Free energy of the lattice gas with at most three particles to a bond on the edge-decorated triangular lattice

The infinite edge-decorated triangular lattice has sites A, B, C and D in each cell (x,y). The bonds are A–B, A–B(−1,0), B–C, B–C(1,−1), B–D, B–D(0,−1) and their translates, where a bare letter means cell 0. Each site holds n = 0 to 3 particles, and cᵢⱼ is 1 if nᵢ + nⱼ > 3 and otherwise 0. The Boltzmann weight has a factor (1 − cᵢⱼ) for each bond and 5^nᵢ for each site. Z sums these weights on a box of N sites with free boundaries. Bound p = lim (ln Z)/N, which is −βf per site.

Bounds are rounded outwards (lower ones down, upper ones up), and the gaps between them come from the printed numbers.

Give the states 0, 1, 2, 3 independent probabilities (1/132, 1/33, 7/44, 53/66) on A, C and D; (1, 0, 0, 0) on B, which breaks no exclusion. By Gibbs–Bogoliubov, p is at least any state's entropy plus its mean log weight, here 0.45867 + (91/44) ln 5, so p ≥ 3.7872.

Order the sites by y, then x, then letter, and write the weight as a product of one factor W per site, which depends on that site and on a few earlier ones, its shield. Summing over the last site turns its W into a number R(shield), and so on backwards, so each site multiplies Z by between min R and max R. Moving a positive factor from some sites in one W to their translates in another leaves p unchanged, and can make R more even. Each site is numbered 0, and its shield 1, 2, … is the first k of its list, but always includes those before the semicolon, with which it interacts.
A: B(−1,0); C(1,−1), D(0,−1), D(−1,0), C(2,−1)
B: A, C(1,−1), D(0,−1); D(−1,0), C(2,−1)
C: B; D(−1,0), C(−1,0), D(−2,0), C(2,−1)
D: B; C, D(−1,0), C(2,−1), D(1,−1)
States that break an exclusion within the shield cannot occur, and are left out.

With nothing moved, only the sites that interact with site 0 matter.
A: W = (1 − c₀₁) · 5^n₀, so R(0) = 1 + 5 + 25 + 125 = 156, R(1) = 1 + 5 + 25 = 31, R(2) = 1 + 5 = 6, R(3) = 1.
B: W = (1 − c₀₁)(1 − c₀₂)(1 − c₀₃) · 5^n₀. The 64 sums run from R(003) = 1 to R(000) = 1 + 5 + 25 + 125 = 156.
C: W = (1 − c₀₁) · 5^n₀, so R(0) = 1 + 5 + 25 + 125 = 156, R(1) = 1 + 5 + 25 = 31, R(2) = 1 + 5 = 6, R(3) = 1.
D: W = (1 − c₀₁) · 5^n₀, so R(0) = 1 + 5 + 25 + 125 = 156, R(1) = 1 + 5 + 25 = 31, R(2) = 1 + 5 = 6, R(3) = 1.
Hence 1 × 1 × 1 × 1 ≤ e^(4p) ≤ 156 × 156 × 156 × 156, and 0.000 ≤ p ≤ 5.050.

At k = 1, move factors from 1 of A to 0 of B; 1 of C to 0 of B and 1 of D to 0 of B.
A: W = (1 − c₀₁) · 5^n₀ · (14/3)^n₁ · (23/22)^(n₁²), so R(0) = 1 + 5.0 + 25.0 + 125.0 = 156.0, R(1) = 4.88 + 24.39 + 121.97 ≈ 151.2, R(2) = 26.0 + 130.1 = 156.1, R(3) = 151.6.
B: W = (1 − c₀₁)(1 − c₀₂)(1 − c₀₃) · 5^n₀ · (3/14)^(3n₀) · (22/23)^(3n₀²). The 64 sums run from R(003) = 1.000 to R(000) = 1 + 0.0431 + 0.0014 + 4×10⁻⁵ ≈ 1.045.
C: W = (1 − c₀₁) · 5^n₀ · (14/3)^n₁ · (23/22)^(n₁²), so R(0) = 1 + 5.0 + 25.0 + 125.0 = 156.0, R(1) = 4.88 + 24.39 + 121.97 ≈ 151.2, R(2) = 26.0 + 130.1 = 156.1, R(3) = 151.6.
D: W = (1 − c₀₁) · 5^n₀ · (14/3)^n₁ · (23/22)^(n₁²), so R(0) = 1 + 5.0 + 25.0 + 125.0 = 156.0, R(1) = 4.88 + 24.39 + 121.97 ≈ 151.2, R(2) = 26.0 + 130.1 = 156.1, R(3) = 151.6.
Hence, rounding outwards, 151.2 × 1.000 × 151.2 × 151.2 ≤ e^(4p) ≤ 156.1 × 1.045 × 156.1 × 156.1, and 3.763 ≤ p ≤ 3.799.

Next, arbitrary moved factors are optimized for each side separately, the lower one by a local search. The upper bound is then the Markov entropy decomposition, which replaces the entropy per site by that of a site given its shield. Gaps are relative to Δ ≈ 3.79, the midpoint of the best bounds.
k | shield states | p ≥ | p ≤ | gap/Δ | time
1 | 76 | 3.7873 | 3.7894 | 0.055% | 0.3 s
2 | 106 | 3.78739 | 3.78780 | 0.011% | 0.3 s
3 | 232 | 3.7874690 | 3.7874722 | 8.4×10⁻⁵% | 0.4 s
4 | 832 | 3.7874690 | 3.7874722 | 8.4×10⁻⁵% | 1 s
5 | 3,328 | 3.78746908 | 3.78746970 | 1.6×10⁻⁵% | 13 s

The Bethe approximation, 3.78746927, is not excluded by the bounds. At k = 3, the upper bound is 5.050 with nothing moved, 3.78939 with one-site factors, 3.787791 with pairs and 3.7874722 with triples, as with all factors.

The local distribution that attains the k = 5 upper bound has, uncertified, ⟨nᵢ⟩ = 2.067, against 2.068 in the product state. With the weight 5^(nᵢ) changed to w^(nᵢ), the bounds on p are these.
w | product state ≥ | k = 3 ≥ | k = 3 ≤
2 | 2.031 | 2.0363 | 2.0374
3 | 2.766 | 2.767550 | 2.767644
4 | 3.331 | 3.332216 | 3.332231
5 | 3.787 | 3.7874690 | 3.7874722
6 | 4.167 | 4.167621 | 4.167661
8 | 4.778 | 4.778708 | 4.778740
15 | 6.144 | 6.135 | 6.147